Sturmian bounds for LiH₆⁸⁺ as a heptagon

Nuclei 1–7, of charges 1, 1, 3, 1, 1, 1, 1, are fixed in order around a regular heptagon of side 0.5 about the origin of the xy plane, with 1 on the x axis. An electron in ℝ³, at distances r₁, …, r₇ from them, has H = −½Δ − 1/r₁ − 1/r₂ − 3/r₃ − 1/r₄ − 1/r₅ − 1/r₆ − 1/r₇ in atomic units. We enclose its ground energy E.

Bounds are rounded outwards (lower ones down, upper ones up), and the ratios Mv/v up for E's lower bound and down for its upper one. Gaps and percentages of −E come from the printed bounds.

The point group C₂v makes the sites within {1,5}, {2,4} and {6,7} equivalent. The table gives the distances Rᵢⱼ, the potential of the other charges Zⱼ, and ⟨H⟩ (rounded up) in each nucleus's own 1s orbital. Distances, overlaps and matrices are shown rounded, but used unrounded.
site | to 1 | to 2 | to 3 | to 4 | to 5 | to 6 | to 7 | Σ Zⱼ/Rᵢⱼ | 1s energy
1 | 0 | 0.5 | 0.901 | 1.12 | 1.12 | 0.901 | 0.5 | 10.2 | −6.72
2 | 0.5 | 0 | 0.5 | 0.901 | 1.12 | 1.12 | 0.901 | 12.0 | −6.98
3 | 0.901 | 0.5 | 0 | 0.5 | 0.901 | 1.12 | 1.12 | 8.00 | −11.9
6 | 0.901 | 1.12 | 1.12 | 0.901 | 0.5 | 0 | 0.5 | 9.78 | −6.57
Site 3 gives E ≤ −11.9, and merging all 9 units of charge gives E ≥ −40.5.

In the inner product of −½Δ + k²/2, k/rᵢ = Σₙ Pᵢₙ/n, where Pᵢₙ projects on the n² Sturmians of shell n about site i (hydrogen orbitals, all with exponent k). So H ≥ −k²/2 exactly when K = Σ ZᵢPᵢₙ/n is at most k (Birman–Schwinger). Past shell N, replacing 1/n by 1/(N+1) raises K and gives a lower bound on E, while replacing it by 0 gives an upper bound. As Σₙ Pᵢₙ = 1, either leaves a finite matrix.

For N = 1, K ≤ 4.5 + ½Σ ZᵢPᵢ₁, and that sum's nonzero eigenvalues are those of Mᵢⱼ = S(Rᵢⱼ)Zⱼ, with the overlap S(R) = (1+kR)e^(−kR). For a positive v, the top one lies between the least and greatest (Mv)ᵢ/vᵢ (Collatz–Wielandt). At k = 6.1, S(0.5) = 0.192, S(0.901) = 0.027 and S(1.12) = 0.0083. Here are M, with its columns summed over equivalent sites, and a v:
M | 1,5 | 2,4 | 3 | 6,7 | v | Mv/v
1 | 1.008 | 0.200 | 0.080 | 0.218 | 1 | 1.667
2 | 0.200 | 1.027 | 0.575 | 0.035 | 1 | 2.988
3 | 0.053 | 0.384 | 3 | 0.017 | 3 | 3.152
6 | 0.218 | 0.035 | 0.025 | 1.192 | 1 | 1.520
So K ≤ 4.5 + 3.152/2 ≤ 6.1, and E ≥ −18.605.
For the upper bound, K ≥ Σ ZᵢPᵢ₁. At k = 3.65, S(0.5) = 0.455, S(0.901) = 0.160 and S(1.12) = 0.084. Here are M, with its columns summed over equivalent sites, and a v:
M | 1,5 | 2,4 | 3 | 6,7 | v | Mv/v
1 | 1.084 | 0.540 | 0.480 | 0.615 | 3 | 3.674
2 | 0.540 | 1.160 | 1.366 | 0.244 | 5 | 3.767
3 | 0.320 | 0.911 | 3 | 0.169 | 8 | 3.731
6 | 0.615 | 0.244 | 0.253 | 1.455 | 2 | 4.003
So K reaches 3.674 ≥ 3.65, and E ≤ −6.66125.

More shells, with k tuned, give these bounds in interval arithmetic. Only functions invariant under C₂v are needed, as the ground state is positive.
N | functions | tail 9/(N+1) | lower | upper | gap/(−E) | time
1 | 4 | 9/2 | −18.4 | −6.8 | 92% | 40 ms
2 | 15 | 3 | −14.1 | −9.7 | 35% | 40 ms
3 | 37 | 9/4 | −13.1 | −11.5 | 13% | 40 ms
4 | 73 | 9/5 | −12.78 | −12.19 | 4.7% | 50 ms
6 | 202 | 9/7 | −12.65 | −12.46 | 1.5% | 0.1 s
8 | 430 | 1 | −12.614 | −12.533 | 0.64% | 0.4 s
12 | 1295 | 9/13 | −12.595 | −12.567 | 0.22% | 3.3 s
14 | 1988 | 3/5 | −12.592 | −12.572 | 0.16% | 6.5 s
From N = 8 to 14 the gap falls like N^−2.5. The upper bound passes site 3's −11.9 by N = 4. An uncertified Ritz calculation in 346 Gaussians gives −12.584.

A cut only misprices the weight beyond it. Here, uncertified, are the N = 14 trial state's weights ⟨Pᵢₙ⟩ in percent, the Gaussians' ⟨1/rᵢ⟩ = −∂E/∂Zᵢ, and the same derivative of the N = 2 lower bound.
site | n=1 | 2 | 3 | 4 | 5 | n>5 | ⟨1/rᵢ⟩ | at N=2
1 | 6.3 | 23.3 | 35.5 | 20.1 | 5.5 | 9.3 | 1.30 | 1.63
2 | 23.9 | 45.0 | 22.6 | 4.0 | 1.7 | 2.8 | 1.95 | 2.21
3 | 72.1 | 22.5 | 4.3 | 0.7 | 0.2 | 0.2 | 3.00 | 4.26
6 | 3.0 | 13.5 | 29.0 | 28.2 | 11.3 | 15.0 | 1.07 | 1.54
So ⟨−½Δ⟩ ≈ −12.58 + 2×1.30 + 2×1.95 + 3×3.00 + 2×1.07 ≈ 5.1. Cutting only some sites from 8 shells to 2 drops the lower bound from −12.62 to −13.21 for {6,7} (4.7% of −E), −12.99 for {1,5} (2.9%), −12.72 for {2,4} (0.80%) and −12.63 for {3} (0.080%).

Multiplying every length by t, at N = 8, with the nuclear repulsion U ≥ 44.00/t:
t | E | gap/(−E) | E + U at least
0.25 | [−26.391, −26.373] | 0.068% | 149
0.5 | [−18.870, −18.841] | 0.15% | 69.1
0.75 | [−14.960, −14.910] | 0.34% | 43.7
1 | [−12.614, −12.533] | 0.65% | 31.3
1.25 | [−11.09, −10.95] | 1.3% | 24.1
1.5 | [−10.03, −9.83] | 2.0% | 19.3
2 | [−8.72, −8.35] | 4.4% | 13.2
E rises with t (Lieb–Simon), so each row's lower bound holds out to the next, starting from −40.5 at t = 0. That keeps E + U above Li²⁺'s −4.5 for all t ≤ 2.